Classical Heisenberg spins on the centred rectangular lattice, with J₁, J₂, J₃, J₄ and J₅

The infinite centred rectangular lattice consists of the integer points (x, y) with x + y even, with metric R² = x² + 2y². Each site has a classical unit vector S in three dimensions, and H = Σ J Sᵢ·Sⱼ, counting each pair once, with couplings labelled by symmetry class.

class | R² | example | pairs per site
1 | 3 | (0,0) to (1,1) | 2
2 | 4 | (0,0) to (2,0) | 1
3 | 8 | (0,0) to (0,2) | 1
4 | 11 | (0,0) to (3,1) | 2
5 | 12 | (0,0) to (2,2) | 2

Bound the ground-state energy per site, E₀, for (J₁, J₂, J₃, J₄, J₅) = (4, 1, −1, 1, 1), (−10, 10, 6, 3, 5), (4, 1, 1, 1, 1) and (−4, 2, −1, 1, 1).

Decimal bounds are rounded outwards (lower ones down, upper ones up). Gaps come from the printed bounds.

The Luttinger–Tisza method relaxes |S| = 1 on every site to ⟨|S|²⟩ = 1 on average. The energy is then a quadratic form in Fourier modes, so E₀ ≥ min λ(k), where λ is Λ = ½ Σ J e^(ik·r), summed over the separations r. Here k·r = ux + vy.
Λ = 2J₁ cos u cos v + J₂ cos 2u + J₃ cos 2v + 2J₄ cos 3u cos v + 2J₅ cos 2u cos 2v

Symmetric points of the zone give:
k₁ = (0°, 0°): 2J₁ + J₂ + J₃ + 2J₄ + 2J₅
k₂ = (90°, 90°): 2J₅ − J₂ − J₃
k₃ = (0°, 180°): J₂ + J₃ + 2J₅ − 2J₁ − 2J₄

For (4, 1, −1, 1, 1), in terms of each class's mean C = ⟨Sᵢ·Sⱼ⟩, the energy per site is E = 8C₁ + C₂ − C₃ + 2C₄ + 2C₅ ≥ −14. A squared sum of the spins a, b, c, … of a cluster is never negative, and averaging it over the cluster's symmetry images constrains these means. Brackets give the classes of its pairs. Elaborate squares can do better than simple ones, but are listed only where they match the best bound from λ.
On the 4-site cluster a (−1,−1), b (0,0), c (2,0), d (1,1) [ab, bd, cd in class 1; bc in 2; ac in 4; ad in 5], ⟨|a + b + c + d|²⟩ = 4 + 6C₁ + 2C₂ + 2C₄ + 2C₅, so L₁ = 2 + 3C₁ + C₂ + C₄ + C₅ ≥ 0. So E + 8 = 2L₁ + 2(1 + C₁) + (1 − C₂) + (1 − C₃) ≥ 0.
In floating point, λ = 12, 2, −8 at the symmetric points. The least found is −8, at k₃.
Collinear spins at azimuth k·r on the site at r, with k = (0°, 180°), all at polar angle 90° (as whenever none is given), have C = (−1, 1, 1, −1, 1) and E = −8. So E₀ = −8. Relative to the size of the upper bound, the gaps were 75% (bonds) and 0 (squares). The lower bound used only ⟨|S|²⟩ = 1, so it holds for every mode. The uniform mode has eigenvalue 12, so at magnetization M, E ≥ −8 + 20M², and a field h ≥ 40, which adds −hM, saturates the spins.

For (−10, 10, 6, 3, 5), E = −20C₁ + 10C₂ + 6C₃ + 6C₄ + 10C₅ ≥ −52.
On the rectangle a (0,0), b (2,0), c (0,2), d (2,2) [ab, cd in 2; ac, bd in 3; ad, bc in 5], ⟨|b + c − a − d|²⟩ = 4 − 4C₂ − 4C₃ + 4C₅, so L₂ = 1 − C₂ − C₃ + C₅ ≥ 0.
On (0,0), (2,0), (1,1) [ac, bc in 1; ab in 2], L₃ = ⟨|a + b − c|²⟩ = 3 − 4C₁ + 2C₂ ≥ 0.
On a (0,0), b (2,0), c (1,1), d (0,2), e (2,2) [ac, bc, cd, ce in 1; ab, de in 2; ad, be in 3; ae, bd in 5], L₄ = ⟨|a + b − c + d + e|²⟩ = 5 − 8C₁ + 4C₂ + 4C₃ + 4C₅ ≥ 0.
On (0,0), (1,1), (2,2) [ab, bc in 1; ac in 5], L₅ = ⟨|a − b + c|²⟩ = 3 − 4C₁ + 2C₅ ≥ 0.
On a (0,0), b (1,1), c (3,1), d (0,2) [ab, bd in 1; bc in 2; ad in 3; ac, cd in 4], L₆ = ⟨|a + b + 2c + d|²⟩ = 7 + 4C₁ + 4C₂ + 2C₃ + 8C₄ ≥ 0. So E + 177/8 = L₂ + (5/4)L₃ + (11/8)L₄ + (7/4)L₅ + (3/4)L₆ ≥ 0.
Here λ = 12, −6, 40 at the symmetric points. A numerical search suggests the line k = (q, 0). Along it, with t = cos q, λ = 24t³ + 40t² − 38t − 14, which is least at t = 0.3590. The least found is −21.3763, at k = (69°, 0°). A grid of N steps along each reciprocal period misses at most B(2π/N)²/8, where B sums bounds on Λ's second derivatives in those phases. With B = 122, the grids N = 8, 64, 8192 (refined only where needed, in interval arithmetic) have the least λ = −20.0208, −21.3391, −21.3763, and so prove E₀ ≥ −29.5, −21.49, −21.3764.
Coplanar spins with k = (69°, 0°) have C = (0.35837, −0.74314, 1, −0.89101, −0.74314) and E ≤ −21.3762. So −21.3764 ≤ E₀ ≤ −21.3762. The gaps were 143% (bonds), 3.5% (squares) and 0.00094% (Luttinger–Tisza, all from the grid and rounding).

For (4, 1, 1, 1, 1), E = 8C₁ + C₂ + C₃ + 2C₄ + 2C₅ ≥ −14.
On the parallelogram a (0,0), b (2,0), c (−1,1), d (1,1) [ac, ad, bd in 1; ab, cd in 2; bc in 4], ⟨|a − b − c + d|²⟩ = 4 − 2C₁ − 4C₂ + 2C₄, so L₇ = 2 − C₁ − 2C₂ + C₄ ≥ 0.
On a (0,0), b (2,0), c (−1,1), d (1,1), e (0,2), f (2,2) [ac, ad, bd, ce, de, df in 1; ab, cd, ef in 2; ae, bf in 3; bc, cf in 4; af, be in 5], L₈ = ⟨|2a + b + 2c + 3d + 2e + f|²⟩ = 23 + 52C₁ + 20C₂ + 10C₃ + 8C₄ + 8C₅ ≥ 0. So E + 37/6 = (2/3)L₂ + (2/3)L₇ + (1/6)L₈ + (1/3)(1 − C₂) ≥ 0.
Here λ = 14, 0, −6 at the symmetric points. A numerical search suggests the line k = (0, q). Along it, with t = cos q, λ = 6t² + 10t − 2, which is least at t = −5/6, where it is −37/6. The least found is −37/6, at k = (0°, 146.4°).
Coplanar spins with k = (0°, 146.4°) have C = (−0.83292, 1, 0.38752, −0.83292, 0.38752) and E ≤ −6.1666. So −37/6 ≤ E₀ ≤ −6.1666. The gaps were 127% (bonds) and 0.0011% (squares, at the level of rounding).

For (−4, 2, −1, 1, 1), E = −8C₁ + 2C₂ − C₃ + 2C₄ + 2C₅ ≥ −15. Better, E + 9 = L₂ + (3/2)L₃ + (1/2)L₅ + 2(1 + C₄) ≥ 0.
Here λ = −3, 1, 9 at the symmetric points. A numerical search suggests the line k = (q, 0). Along it, with t = cos q, λ = 8t³ + 8t² − 14t − 5, which is least at t = 1/2. The least found is −9, at k = (60°, 0°).
Coplanar spins with k = (60°, 0°) have C = (1/2, −1/2, 1, −1, −1/2) and E = −9. So E₀ = −9. The gaps were 67% (bonds) and 0 (squares).